Stretching zero-point energy of 1,1-dichloroethane

Consider the 7 bonds of 1,1-dichloroethane (SMILES CC(Cl)Cl), leaving out all other motion: 1 and 2 are C–Cl (1.803 Å, a = 1.71 Å⁻¹); 3 is C–C (1.514 Å, a = 1.77 Å⁻¹); 4 is C–H (1.096 Å, a = 1.97 Å⁻¹); 5 is C–H (1.099 Å, a = 1.92 Å⁻¹); 6 and 7 are C–H (1.101 Å, a = 1.93 Å⁻¹). With Δrᵢ a bond's extension and aᵢ its Morse parameter, let xᵢ = aᵢΔrᵢ ∈ ℝ, pᵢ = −i∂/∂xᵢ and yᵢ = 1 − exp(−xᵢ). Wilson's kinetic matrix and B3LYP/def2-SVP force constants, rounded and without couplings under 0.4%, give symmetric matrices g and f. In cm⁻¹, H = p·gp + y·fy, with

p·gp = 5.52(p₁² + p₂²) + 8.8p₃² + 70.4p₄² + 66.8p₅² + 67.5(p₆² + p₇²) − 2.9p₁p₂ − 3(p₁p₃ + p₂p₃) − 2.6(p₁p₄ + p₂p₄) − 3.8p₃p₄ − 3.3p₃p₅ − 3.2(p₃p₆ + p₃p₇) − 3.4(p₅p₆ + p₅p₇ + p₆p₇),
y·fy = 25800(y₁² + y₂²) + 37100y₃² + 35200y₄² + 36800y₅² + 36000(y₆² + y₇²) + 7800y₁y₂ + 4300(y₁y₃ + y₂y₃) + 970(y₁y₄ + y₂y₄) + 930y₃y₄ + 850y₃y₅ + 750(y₃y₆ + y₃y₇).

Bound its lowest eigenvalue E. All claims are about this model, not about experiment.

Bounds, including any figure marked "at least", are rounded outwards (lower ones down, upper ones up); within lower bounds, ε and d·η/2 are rounded up, and the bonds' energies down. The percentages below come from the printed numbers.

Uncoupled, each bond would be a Morse oscillator with energy √(gᵢᵢfᵢᵢ) − gᵢᵢ/4, in all 2·376.000 + 569.184 + 1556.592 + 1551.178 + 2·1541.971 = 7512.896. Since |2gᵢⱼpᵢpⱼ| ≤ ε(gᵢᵢpᵢ² + gⱼⱼpⱼ²) for ε = |gᵢⱼ|/√(gᵢᵢgⱼⱼ), and likewise for f, paying for the cross terms leaves the shares (0.455, 0.455, 0.29, 0.791, 0.879, 0.882, 0.882) of the gᵢᵢ and (0.761, 0.761, 0.813, 0.953, 0.988, 0.989, 0.989) of the fᵢᵢ. So E ≥ 2·221.43 + 276.8 + 1352.83 + 1446.43 + 2·1441.02 = 6400.96, and with one quantum in bond 1 the next level is at least 6840.06.

Completing a square with any vector field F(x) gives p·gp ≥ div F − F·g⁻¹F. Take F = N(y − η) for a matrix N with diagonal d, so that div F = Σdᵢ(1 − yᵢ), and put η = f⁻¹d/2. What remains is a quadratic form, and

E ≥ tr N − d·η/2 whenever f − Nᵀg⁻¹N ⪰ 0.

For N = diag(257.5, 257.5, 356.1, 1467.6, 1486, 1478.5, 1478.5) that matrix has the pivots 11500, 11400, 18900, 2350, 3030, 2210, 2.58, and E ≥ 6781.7 − 62.05. The choice N = √(gf) makes the matrix vanish. Its trace is half the sum of the harmonic frequencies 634.2, 781.4, 1140.8, 3043.8, 3148.0, 3156.7, 3169.7, which before their rounding is at least 7537.38. It has d = (360.92, 360.92, 558.57, 1573.23, 1567.25, 1558.25, 1558.25) and η = (0.00528, 0.00528, 0.00596, 0.0221, 0.0212, 0.0216, 0.0216), whose unrounded values give d·η/2 ≤ 71.24.

From above, take the product of exp(−bᵢ(1 − mᵢ)xᵢ + bᵢyᵢ), with b = (68.37, 68.37, 64.93, 22.36, 23.47, 23.09, 23.09) and means ⟨y⟩ = m = (0.00555, 0.00555, 0.0061, 0.0221, 0.0212, 0.0216, 0.0216). Its energy is 3721.12 (kinetic) + 3721.74 (variances) + 71.50 (m·fm). Ritz's method multiplies it by polynomials in y. Each distance below is to the best opposite bound, 7466.14 or 7466.31, relative to the anharmonic correction 71.24.

method | bound | distance | time
N diagonal | ≥ 6719.65 | 1050% | 40 ms
N on bonds that meet (31 entries) | ≥ 7464.6 | 2.4% | 30 ms
N full (49 entries) | ≥ 7466.14 | 0.24% | 30 ms
degree 0 (1 function) | ≤ 7514.4 | 68% | 40 ms
degree 2 (36 functions) | ≤ 7469.4 | 4.6% | 50 ms
degree 4 (330 functions) | ≤ 7466.52 | 0.53% | 60 ms
degree 6 (1716 functions) | ≤ 7466.32 | 0.25% | 100 ms
degree 8 (6435 functions) | ≤ 7466.31 | 0.24% | 300 ms

Temple's inequality cannot start, since 6840.06 is 626 below the trial energy. So 7466.14 ≤ E ≤ 7466.31 for 1,1-dichloroethane, and the uncoupled value is too high by at least 46.

Forcing some entries of N to zero, and maximizing its trace again, shows what the 5 kinds of pair with the largest |NᵢⱼNⱼᵢ| are worth; the loss is the fall in the lower bound. Couplings are relative to the geometric mean of the diagonal, and the correlation of the y's is the Ritz state's.

pairs | bonds | in g | in f | correlation | loss
(1,3) (2,3) | C–Cl, C–C | −0.215 | 0.069 | −0.140 | 120
(1,2) | C–Cl, C–Cl | −0.263 | 0.151 | −0.216 | 55
(3,4) | C–C, C–H | −0.076 | 0.013 | −0.039 | 52
(3,5) | C–C, C–H | −0.068 | 0.012 | −0.036 | 39
(3,6) (3,7) | C–C, C–H | −0.066 | 0.010 | −0.034 | 60

For other masses, recalculate the full N, and the Ritz value at degree 8 with b and m adapted to the new g. A deuteron on bond 4 makes g₄₄ = 37.97 and 7052.83 ≤ E ≤ 7053.00. A deuteron on bond 5 makes g₅₅ = 35.99 and 7055.60 ≤ E ≤ 7055.77. A deuteron on bond 6 makes g₆₆ = 36.37 and 7058.20 ≤ E ≤ 7058.37. In this model deuterium therefore prefers bond 4 (C–H), by at least 2.6 cm⁻¹.

Gaps and ratios use the printed bounds unless stated. Intermediate decimals and uncertified values are each rounded from full precision. The final lower bound is that of the full N, kept to eight decimals.